A lower bound from an effective Hamiltonian: 6 electrons in 6 orbitals of dioxirane with its C–H5 bond stretched to 1.20 Å

Dioxirane (CH₂O₂, SMILES C1OO1, with its heavy atoms numbered from the left), with its C–H5 bond stretched from 1.09 to 1.20 Å. Bond lengths in Å: O2–O3 1.40; C–O3 1.36. We keep 6 electrons in 6 localized RHF/6-31G* orbitals, and freeze the other 18. Filled in the mean field: 1 = σ(O2–O3), 2 = σ(C–O3), 3 = σ(C–H5). Empty: 4 = σ*(O2–O3), 5 = σ*(C–H5), 6 = σ*(C–O3).
H = Σ h_pq E_pq + ½ Σ (pq|rs) (E_pq E_rs − δ_qr E_ps), where E_pq = a†_p↑ a_q↑ + a†_p↓ a_q↓. It is defined by these rounded integrals, in millihartree, with h_pq = h_qp and (pq|rs) = (qp|rs) = (rs|pq). Any others are small, and are set to zero.
h11 = −3404, h22 = −3531, h33 = −2697, h44 = −2463, h55 = −1957, h66 = −2477, h12 = −386, h13 = 9, h14 = 249, h15 = −4, h16 = 40, h23 = −97, h24 = 93, h25 = −4, h26 = 107, h34 = −8, h35 = −301, h36 = −106, h45 = 9, h46 = −53, h56 = −66
(11|11) = 762, (11|22) = 548, (11|33) = 293, (11|44) = 700, (11|55) = 304, (11|66) = 493, (22|22) = 808, (22|33) = 375, (22|44) = 534, (22|55) = 383, (22|66) = 675, (33|33) = 675, (33|44) = 277, (33|55) = 620, (33|66) = 430, (44|44) = 702, (44|55) = 287, (44|66) = 478, (55|55) = 619, (55|66) = 435, (66|66) = 647
(12|12) = 34, (13|13) = 2, (14|14) = 214, (15|15) = 2, (16|16) = 19, (23|23) = 10, (24|24) = 27, (25|25) = 11, (26|26) = 171, (35|35) = 160, (36|36) = 27, (46|46) = 19, (56|56) = 25
(11|12) = 29, (11|13) = −15, (11|15) = 7, (11|16) = −43, (11|23) = −2, (11|24) = −32, (11|25) = −13, (11|26) = −85, (11|35) = 58, (11|36) = 20, (11|46) = 10, (11|56) = 4, (22|12) = 47, (22|13) = −7, (22|14) = −137, (22|16) = −2, (22|23) = 13, (22|24) = −16, (22|25) = −6, (22|26) = −97, (22|34) = 4, (22|35) = 90, (22|36) = 40, (22|45) = −4, (22|46) = 20, (22|56) = 20, (33|12) = 24, (33|13) = 12, (33|15) = −3, (33|16) = 11, (33|23) = 9, (33|24) = −9, (33|25) = 21, (33|26) = 83, (33|35) = 15, (33|46) = 2, (33|56) = 8, (44|12) = 11, (44|13) = −13, (44|15) = 8, (44|16) = −39, (44|23) = −2, (44|24) = −21, (44|25) = −13, (44|26) = −106, (44|35) = 50, (44|36) = 18, (44|46) = 4, (44|56) = 6, (55|12) = 27, (55|13) = 10, (55|15) = −5, (55|16) = 12, (55|23) = 6, (55|24) = −11, (55|25) = 17, (55|26) = 82, (55|35) = −2, (55|46) = 2, (55|56) = 4, (66|12) = 44, (66|13) = −4, (66|14) = −95, (66|16) = 5, (66|23) = 10, (66|24) = −17, (66|25) = −3, (66|26) = −18, (66|34) = 3, (66|35) = 113, (66|36) = 23, (66|45) = −3, (66|46) = 16, (66|56) = 7
(12|13) = −2, (12|14) = −7, (12|15) = −3, (12|16) = −9, (12|24) = −25, (12|26) = 14, (12|35) = 13, (12|36) = 2, (12|46) = 17, (13|16) = 2, (13|24) = 2, (13|25) = 2, (13|26) = 4, (13|35) = −2, (13|56) = 2, (14|24) = −16, (14|25) = 4, (14|26) = 83, (14|34) = −6, (14|36) = −11, (14|45) = 7, (14|46) = −30, (14|56) = −10, (15|26) = −4, (15|35) = 4, (15|36) = 2, (15|56) = 3, (16|23) = 2, (16|24) = 15, (16|26) = 20, (16|35) = 7, (16|46) = −12, (23|25) = 9, (23|26) = 11, (23|35) = 9, (23|36) = 14, (23|56) = 12, (24|26) = −7, (24|35) = −5, (24|45) = −2, (24|46) = −15, (25|26) = 12, (25|35) = −3, (25|36) = 11, (25|56) = 14, (26|34) = −3, (26|35) = 36, (26|36) = −5, (26|45) = 3, (26|46) = −12, (26|56) = −7, (34|46) = 2, (35|36) = 5, (35|56) = −6, (36|56) = 22

The aim is a lower bound on the lowest singlet level from a small matrix. The search is for the few configurations that have to be treated exactly. The exact low levels and their states were computed first, by diagonalization. No proof relies on them, but they were used to pose the problem, and help to choose where to start, which bounds to try or keep and when to stop. A ket such as |22ud00⟩ is the normalized, spin-adapted configuration with those occupations n1, n2, …, where u and d are single electrons that raise and lower the running spin by ½ (Condon–Shortley phases, creators in orbital order). Numbers are shown rounded, so 0.00 need not be exactly zero, and bounds are rounded outwards. Any number whose inputs aren't all shown comes from unrounded values, and a list of the lowest or largest may stop within a tie.

Setting up
E₁ ≤ E₂ ≤ … are the levels of H on the 175 singlet configurations of 6 electrons.
Measure energies from ⟨222000|H|222000⟩ = 2h11 + 2h22 + 2h33 + (11|11) + (22|22) + (33|33) + 4(11|22) + 4(11|33) + 4(22|33) − 2(12|12) − 2(13|13) − 2(23|23) = −2·3404 − 2·3531 − 2·2697 + 762 + 808 + 675 + 4·548 + 4·293 + 4·375 − 2·34 − 2·2 − 2·10 = −12247. The mean field of |222000⟩, F_pq = h_pq + Σ_r n_r [(pq|rr) − ½(pr|rq)], has F11 = −996, F22 = −921, F33 = −698, F44 = 318, F55 = 484, F66 = 502, F12 = −262, F13 = −8, F23 = −77, F46 = 18 and F56 = −19, with the rest at most 2 in size.
The lowest diagonal energies:
  |222000⟩ at 0
  ⟨22ud00|H|22ud00⟩ = F44 − F33 − (33|44) = 318 + 698 − 277 = 739 (σ(C–H5) → σ*(O2–O3))
  ⟨2u2d00|H|2u2d00⟩ = F44 − F22 − (22|44) + 2(24|24) = 318 + 921 − 534 + 2·27 = 759 (σ(C–O3) → σ*(O2–O3))
  ⟨22u00d|H|22u00d⟩ = F66 − F33 − (33|66) + 2(36|36) = 502 + 698 − 430 + 2·27 = 824 (σ(C–H5) → σ*(C–O3))
  |22u0d0⟩ at 882, |u22d00⟩ at 1042

Round 1
Gershgorin's theorem, with positive weights w, comes from a square (w_g c_f ± w_f c_g)² in the amplitudes of each two coupled configurations. Outside a chosen model space, it puts H above the diagonal matrix G_f = H_ff − R_f/w_f, with R_f = Σ |H_fg| w_g over the others outside. If the model space has m configurations, then by min-max level m + 1 is at least the lowest row G_f.
Take |222000⟩ as the model space. To reach a target t, start at w = 1 and keep raising each weight to the first whole number above R_f/(H_ff − t).
Take the target t = 100, the best for the fold below of ten that were tried, each raised by bisection as far as limited weights allow. 26 rows fall short, the worst needing 1284/639 = 2.0 for |22ud00⟩, 1266/659 = 1.9 for |2u2d00⟩ and 1320/724 = 1.8 for |22u00d⟩. The weights settle at 8 for |2u2d00⟩; 7 for |22ud00⟩; 6 for |22u00d⟩, |u22d00⟩, |2u20d0⟩ and |2u200d⟩; 2 to 5 for 92 more; 1 elsewhere. For example:
  |2u2d00⟩: 759 − (219·6 to |u22d00⟩ + 162·4 to |ud2200⟩ + 2800 to 51 others)/8 = 164
Solving numerically puts the best energy e for the fold below near −212. For comparison, first take e = 0.
Let i and j run over a model space, and on the span of the other configurations let H be at least a diagonal matrix with entries b_f > e. Completing the square in their amplitudes folds them into the effective Hamiltonian M_ij = H_ij − Σ_f H_if H_fj/(b_f − e) (Löwdin's partitioning). As H − e has no more negative eigenvalues than M − e, and M falls as e rises, level k is at least the lesser of e and M's k-th eigenvalue.
Fold into |222000⟩, with b_f = G_f and e = 0. The largest terms:
  |220020⟩: coupling 160; H_ff = 1498, b_f − e = 503
  |202002⟩: coupling 171; H_ff = 1943, b_f − e = 509
  |uu2d0d⟩: coupling −118; H_ff = 1954.5, b_f − e = 168
  |022200⟩: coupling 214; H_ff = 1720, b_f − e = 504
Then:
  M11 = 0 − 214²/504 − 118²/168 − 171²/509 − … = −351.3
So E₁ ≥ −351.3. As e falls from 0, M rises at the rate Σ H_1f²/(b_f − e)² = 1.22 at first, so the two meet below −351/2.22 = −158, rounded up.
Fold into |222000⟩, with b_f = G_f and e = −212. The largest terms:
  |220020⟩: coupling 160; H_ff = 1498, b_f − e = 715
  |202002⟩: coupling 171; H_ff = 1943, b_f − e = 721
  |uu2d0d⟩: coupling −118; H_ff = 1954.5, b_f − e = 380
  |022200⟩: coupling 214; H_ff = 1720, b_f − e = 716
Then:
  M11 = 0 − 214²/716 − 171²/721 − 118²/380 − … = −213.34
So E₁ ≥ −213.4.
A configuration with the coupling v to M's eigenvector costs the bound v²/(b_f − e), against a second-order estimate of v²/(H_ff − e). Moving it into the model space should save about the difference, but moving in a low configuration may instead raise every b_f.
Candidates:
  |22ud00⟩: H_ff = 739, v = 0, cost 0, estimate 0
  |2u2d00⟩: H_ff = 759, v = 2.8, cost 0.021, estimate 0.008
  |202002⟩: H_ff = 1943, v = 171, cost 41, estimate 14
  |uu2d0d⟩: H_ff = 1954.5, v = −118, cost 37, estimate 6.4
  |022200⟩: H_ff = 1720, v = 214, cost 64, estimate 24
Moving in each pair, with a new scan of the targets for each:
  |22ud00⟩ and |2u2d00⟩, with t = 190: E₁ ≥ −212
  |22ud00⟩ and |202002⟩, with t = 0.3 H_ff − 120: E₁ ≥ −189
  |22ud00⟩ and |uu2d0d⟩, with t = 170: E₁ ≥ −189
  |22ud00⟩ and |022200⟩, with t = 0.3 H_ff − 130: E₁ ≥ −177
  |2u2d00⟩ and |202002⟩, with t = 0.2 H_ff + 60: E₁ ≥ −186
  |2u2d00⟩ and |uu2d0d⟩, with t = 0.3 H_ff − 100: E₁ ≥ −196
  |2u2d00⟩ and |022200⟩, with t = 0.3 H_ff − 120: E₁ ≥ −177
  |202002⟩ and |uu2d0d⟩, with t = 150: E₁ ≥ −150
  |202002⟩ and |022200⟩, with t = 140: E₁ ≥ −143
  |uu2d0d⟩ and |022200⟩, with t = 140: E₁ ≥ −156

Round 2
Take |222000⟩, |202002⟩ and |022200⟩ as the model space.
Take the target t = 140. 26 rows fall short, the worst needing 1284/599 = 2.1 for |22ud00⟩, 1239/619 = 2.0 for |2u2d00⟩ and 1304/684 = 1.9 for |22u00d⟩. The weights settle at 8 for |22ud00⟩ and |2u2d00⟩; 6 for |22u00d⟩, |u22d00⟩, |2u20d0⟩ and |2u200d⟩; 2 to 5 for 92 more; 1 elsewhere. For example:
  |22ud00⟩: 739 − (195·4 to |2uud0d⟩ + 79·8 to |2u2d00⟩ + 2806 to 50 others)/8 = 212
Fold into |222000⟩, |202002⟩ and |022200⟩, with b_f = G_f and e = −143. The largest terms:
  |220020⟩: couplings 160, 0, 0; H_ff = 1498, b_f − e = 573
  |ud2200⟩: couplings 23, 0, −358; H_ff = 1610, b_f − e = 365
  |uu2d0d⟩: couplings −118, −144, −144; H_ff = 1954.5, b_f − e = 531
  |ud2002⟩: couplings −28, −341, 0; H_ff = 2004, b_f − e = 854
  |002202⟩: couplings 0, 214, 171; H_ff = 3645, b_f − e = 1507
Then:
  M11 = 0 − 160²/573 − 118²/531 − 98²/563 − … = −108.7
  M22 = 1943 − 341²/854 − 113²/315 − 144²/531 − … = 1591.7
  M33 = 1720 − 358²/365 − 144²/531 − 160²/1139 − … = 1264.0
  M23 = 0 − 144·144/531 − 214·171/1507 − 49·49/563 + … = −72.5
  M12 = 171 − 118·144/531 − 28·341/854 − 43·62/302 + … = 106.7
M's lower triangle:
  |222000⟩: −108.7
  |202002⟩: 106.7, 1591.7
  |022200⟩: 192.7, −72.5, 1264.0
Its eigenvalues are −143.0, 1280.3 and 1609.6. So E₁ ≥ −143.
The eigenvector for E₁ is (0.99, −0.07, −0.14). Candidates:
  |22ud00⟩: H_ff = 739, v = 0, cost 0, estimate 0
  |220020⟩: H_ff = 1498, v = 158, cost 44, estimate 15
  |2u2d00⟩: H_ff = 759, v = 2.6, cost 0.020, estimate 0.007
  |ud2200⟩: H_ff = 1610, v = 72, cost 14, estimate 3.0
  |uu2d0d⟩: H_ff = 1954.5, v = −87, cost 14, estimate 3.6
Moving in each pair, with a new scan of the targets for each:
  |22ud00⟩ and |220020⟩, with t = 0.3 H_ff − 100: E₁ ≥ −110.0
  |22ud00⟩ and |2u2d00⟩, with t = 0.2 H_ff + 90: E₁ ≥ −138.0
  |22ud00⟩ and |ud2200⟩, with t = 0.3 H_ff − 90: E₁ ≥ −136.1
  |22ud00⟩ and |uu2d0d⟩, with t = 210: E₁ ≥ −129.4
  |220020⟩ and |2u2d00⟩, with t = 0.3 H_ff − 100: E₁ ≥ −111.9
  |220020⟩ and |ud2200⟩, with t = −80: E₁ ≥ −104.4
  |220020⟩ and |uu2d0d⟩, with t = 0.4 H_ff − 290: E₁ ≥ −101.4
  |2u2d00⟩ and |ud2200⟩, with t = 0.3 H_ff − 90: E₁ ≥ −136.1
  |2u2d00⟩ and |uu2d0d⟩, with t = 210: E₁ ≥ −128.2
  |ud2200⟩ and |uu2d0d⟩, with t = 170: E₁ ≥ −124.2

Round 3
Take |222000⟩, |202002⟩, |022200⟩, |220020⟩ and |uu2d0d⟩ as the model space.
Take the target t = 0.4 H_ff − 290. 48 rows fall short, the worst needing 1281/733 = 1.7 for |22ud00⟩, 1664/916 = 1.8 for |2u20d0⟩ and 1574/944 = 1.7 for |2u200d⟩. The weights settle at 35 for |22ud00⟩, |2u2d00⟩ and |2u20d0⟩; 33 for |2u200d⟩; 32 for |u22d00⟩; 30 for |22u00d⟩; 2 to 28 for 164 more. For example:
  |22ud00⟩: 739 − (195·24 to |2uud0d⟩ + 153.4·24 to |2udu0d⟩ + 16830 to 49 others)/35 = 19
Fold into |222000⟩, |202002⟩, |022200⟩, |220020⟩ and |uu2d0d⟩, with b_f = 0.4 H_ff − 290 and e = −101.4. The largest terms:
  |2u200d⟩: couplings 1.4, 113, 0, 0, −36; H_ff = 1090, b_f − e = 247
  |ud2200⟩: couplings 23, 0, −358, 0, −8.6; H_ff = 1610, b_f − e = 455
  |ud2u0d⟩: couplings −98, −49, −49, 0, 294; H_ff = 1629.5, b_f − e = 463
  |ud2002⟩: couplings −28, −341, 0, 0, 8.6; H_ff = 2004, b_f − e = 613
  |020220⟩: couplings 0, 0, 160, 214, 0; H_ff = 3214, b_f − e = 1097
  |002202⟩: couplings 0, 214, 171, 0, −118; H_ff = 3645, b_f − e = 1269
Then:
  M11 = 0 − 98²/463 − 47²/422 − 43²/542 − … = −37.9
  M22 = 1943 − 341²/613 − 113²/247 − 214²/1269 − … = 1582.3
  M33 = 1720 − 358²/455 − 160²/1097 − 171²/1269 − … = 1364.6
  M44 = 1498 − 214²/1097 − 171²/1185 − 100²/514 − … = 1371.5
  M25 = −143.8 + 49·294/463 + 214·118/1269 + 113·36/247 + … = −64.6
M's lower triangle:
  |222000⟩: −37.9
  |202002⟩: 138.5, 1582.3
  |022200⟩: 218.7, −39.0, 1364.6
  |220020⟩: 153.6, −33.1, −31.3, 1371.5
  |uu2d0d⟩: −57.6, −64.6, −106.8, 17.0, 1686.0
Its eigenvalues are −101.3, 1350.8, 1387.6, 1579.2 and 1750.3. So E₁ ≥ −101.4.

A trial state for E₁
Let ψ be the normalized lowest state in a trial space of selected configurations, with the mean μ (an upper bound), the residual r = (H − μ)ψ and the variance σ² = |r|². Select |222000⟩, |202002⟩, |022200⟩, |220020⟩ and |uu2d0d⟩. Then μ = −60.6 and σ² = 20900. Here ψ = 0.98|222000⟩ − 0.11|022200⟩ − 0.10|220020⟩ − 0.08|202002⟩ + 0.04|uu2d0d⟩.

Result
So E₁ lies in [−101.4, −60.6], a window of 40.8. Diagonalization gives E₁ = −72.6 and E₂ = 535 (computed).

A second case: 5 electrons in a doublet, with the same Hamiltonian

The aim is a lower bound on the lowest doublet level from a small matrix. The search is for the few configurations that have to be treated exactly. Again the exact levels and states were used to pose the problem, and help to choose where to start, which bounds to try or keep and when to stop.

Setting up
E₁ ≤ E₂ ≤ … are the levels of H on the 210 doublet configurations of 5 electrons.
Measure energies from ⟨22u000|H|22u000⟩ = 2h11 + 2h22 + h33 + (11|11) + (22|22) + 4(11|22) + 2(11|33) + 2(22|33) − 2(12|12) − (13|13) − (23|23) = −2·3404 − 2·3531 − 2697 + 762 + 808 + 4·548 + 2·293 + 2·375 − 2·34 − 2 − 10 = −11549. The mean field of |22u000⟩ has F11 = −1288, F22 = −1291, F33 = −1035.5, F44 = 41, F55 = −56, F66 = 85.5, F12 = −286, F13 = −14, F23 = −81.5, F25 = −16.5, F26 = −75, F46 = 16 and F56 = −24.5, with the rest at most 11 in size.
The lowest diagonal energies:
  |22u000⟩ at 0
  ⟨2u2000|H|2u2000⟩ = F33 − F22 + ½(33|33) − (22|33) + ½(23|23) = −1035.5 + 1291 + ½·675 − 375 + ½·10 = 223 (σ(C–O3) → σ(C–H5))
  ⟨u22000|H|u22000⟩ = F33 − F11 + ½(33|33) − (11|33) + ½(13|13) = −1035.5 + 1288 + ½·675 − 293 + ½·2 = 298 (σ(O2–O3) → σ(C–H5))
  ⟨u2du00|H|u2du00⟩ = F44 − F11 − (11|44) + 1.5(13|13) + ½(14|14) = 41 + 1288 − 700 + 1.5·2 + ½·214 = 739 (σ(O2–O3) → σ*(O2–O3))
  |2200u0⟩ at 777

Round 1
Take |22u000⟩ as the model space.
Take the target t = 0.2 H_ff − 490, the best for the fold below of ten that were tried, each raised by bisection as far as limited weights allow. 37 rows fall short, the worst needing 1753/668 = 2.6 for |2u2000⟩, 1630/728 = 2.2 for |u22000⟩ and 2409/1294 = 1.9 for |ud2u00⟩. The weights settle at 35 for |2u2000⟩; 28 for |u22000⟩; 20 for |ud2u00⟩; 15 for |2ud0u0⟩ and |2uu0d0⟩; 14 for |uu2d00⟩; 2 to 13 for 195 more; 1 elsewhere. For example:
  |2u2000⟩: 223 − (262·28 to |u22000⟩ + 115·20 to |ud2u00⟩ + 13743 to 56 others)/35 = −445
Fold into |22u000⟩, with b_f = 0.2 H_ff − 490 and e = −491. This e is a round value near the best one, which was found numerically. The largest terms:
  |2u2000⟩: coupling 77; H_ff = 223, b_f − e = 46
  |2uu00d⟩: coupling 83; H_ff = 980, b_f − e = 197
  |20u002⟩: coupling 171; H_ff = 1850, b_f − e = 371
  |02u200⟩: coupling 214; H_ff = 1750, b_f − e = 351
Then:
  M11 = 0 − 214²/351 − 77²/46 − 171²/371 − … = −495.401
So E₁ ≥ −495.5.
Candidates:
  |2u2000⟩: H_ff = 223, v = 77, cost 130, estimate 8.3
  |u22000⟩: H_ff = 298, v = 8, cost 1.1, estimate 0.081
  |02u200⟩: H_ff = 1750, v = 214, cost 130, estimate 20
Moving in each one, with a new scan of the targets for each:
  |2u2000⟩, with t = 0.2 H_ff − 330: E₁ ≥ −472
  |u22000⟩, with t = 0.2 H_ff − 400: E₁ ≥ −500
  |02u200⟩, with t = 0.2 H_ff − 490: E₁ ≥ −475

Round 2
Take |22u000⟩ and |2u2000⟩ as the model space.
Take the target t = 0.2 H_ff − 330. 49 rows fall short, the worst needing 1368/568 = 2.4 for |u22000⟩, 1964/1028 = 1.9 for |2ud0u0⟩ and 2294/1134 = 2.0 for |ud2u00⟩. The weights settle at 36 for |ud2u00⟩; 33 for |u22000⟩; 29 for |u2du00⟩; 28 for |2ud0u0⟩; 27 for |u2ud00⟩; 25 for |202u00⟩; 2 to 24 for 201 more; 1 elsewhere. For example:
  |ud2u00⟩: 1005.5 − (410·25 to |202u00⟩ + 385·22 to |022u00⟩ + 21779 to 77 others)/36 = −119
Fold into |22u000⟩ and |2u2000⟩, with b_f = 0.2 H_ff − 330 and e = −472. The largest terms:
  |2u0020⟩: couplings 3, 160; H_ff = 1706, b_f − e = 483
  |20u002⟩: couplings 171, 5; H_ff = 1850, b_f − e = 512
  |u22000⟩: couplings 8, 262; H_ff = 298, b_f − e = 202
  |02u200⟩: couplings 214, 0; H_ff = 1750, b_f − e = 492
  |0u2200⟩: couplings 0, 214; H_ff = 1964, b_f − e = 535
Then:
  M11 = 0 − 214²/492 − 171²/512 − 83²/338 − … = −250.0
  M22 = 223 − 262²/202 − 214²/535 − 160²/483 − … = −451.2
  M12 = 77 − 8·262/202 + 83·34/338 − 68·35/302 + … = 63.8
M's lower triangle:
  |22u000⟩: −250.0
  |2u2000⟩: 63.8, −451.2
Its eigenvalues are −469.7 and −231.5. So E₁ ≥ −472.
The eigenvector for E₁ is (−0.28, 0.96). Candidates:
  |2u0020⟩: H_ff = 1706, v = 153, cost 48, estimate 11
  |u22000⟩: H_ff = 298, v = 249, cost 308, estimate 81
  |ud2u00⟩: H_ff = 1005.5, v = −110, cost 36, estimate 8.2
  |0u2200⟩: H_ff = 1964, v = 206, cost 79, estimate 17
Moving in each pair, with a new scan of the targets for each:
  |2u0020⟩ and |u22000⟩, with t = −210: E₁ ≥ −354
  |2u0020⟩ and |ud2u00⟩, with t = 0.2 H_ff − 260: E₁ ≥ −402
  |2u0020⟩ and |0u2200⟩, with t = 0.2 H_ff − 310: E₁ ≥ −423
  |u22000⟩ and |ud2u00⟩, with t = 0.2 H_ff − 240: E₁ ≥ −345
  |u22000⟩ and |0u2200⟩, with t = 0.2 H_ff − 290: E₁ ≥ −356
  |ud2u00⟩ and |0u2200⟩, with t = 0.2 H_ff − 270: E₁ ≥ −399

Round 3
Take |22u000⟩, |2u2000⟩, |u22000⟩ and |ud2u00⟩ as the model space.
Take the target t = 0.2 H_ff − 240. 51 rows fall short, the worst needing 1629/831 = 2.0 for |u2du00⟩, 1954/938 = 2.1 for |2ud0u0⟩ and 1904/999 = 1.9 for |u2ud00⟩. The weights settle at 40 for |u2du00⟩ and |u2ud00⟩; 39 for |2ud0u0⟩; 36 for |2ud00u⟩; 33 for |2uu00d⟩; 32 for |2uu0d0⟩; 2 to 30 for 199 more; 1 elsewhere. For example:
  |u2ud00⟩: 949 − (185·40 to |u2du00⟩ + 251·29 to |2uud00⟩ + 24759 to 83 others)/40 = −37
Fold into |22u000⟩, |2u2000⟩, |u22000⟩ and |ud2u00⟩, with b_f = 0.2 H_ff − 240 and e = −345. The largest terms:
  |202u00⟩: couplings 0, 18, 25, −410; H_ff = 1229, b_f − e = 351
  |20u002⟩: couplings 171, 5, 0, 0; H_ff = 1850, b_f − e = 475
  |uu2d00⟩: couplings −2.4, −137, 33, 162; H_ff = 1178.5, b_f − e = 341
  |022u00⟩: couplings 0, 7, 0, −385; H_ff = 1188, b_f − e = 343
  |02u200⟩: couplings 214, 0, 6, 0; H_ff = 1750, b_f − e = 455
  |0u2200⟩: couplings 0, 214, 16, −62; H_ff = 1964, b_f − e = 498
Then:
  M11 = 0 − 214²/455 − 171²/475 − 83²/301 − … = −271.8
  M22 = 223 − 214²/498 − 160²/446 − 137²/341 − … = −99.8
  M33 = 298 − 160²/460 − 171²/572 − 94²/375 − … = 84.2
  M44 = 1005.5 − 410²/351 − 385²/343 − 162²/341 − … = −136.1
  M24 = −114.6 + 137·162/341 + 214·62/498 + 18·410/351 + … = 26.4
M's lower triangle:
  |22u000⟩: −271.8
  |2u2000⟩: 73.28, −99.8
  |u22000⟩: 5.87, 270.0, 84.2
  |ud2u00⟩: 5.13, 26.4, −29.13, −136.1
Its eigenvalues are −344.3, −236.05, −124.8 and 281.7. So E₁ ≥ −345.

A trial state for E₁
Select |22u000⟩, |2u2000⟩, |u22000⟩ and |ud2u00⟩. Then μ = −60.68 and σ² = 119000. Here ψ = 0.69|22u000⟩ − 0.59|2u2000⟩ + 0.41|u22000⟩ − 0.05|ud2u00⟩.

Result
So E₁ lies in [−345, −60.6], a window of 284.4. Diagonalization gives E₁ = −129.9 and E₂ = −25 (computed).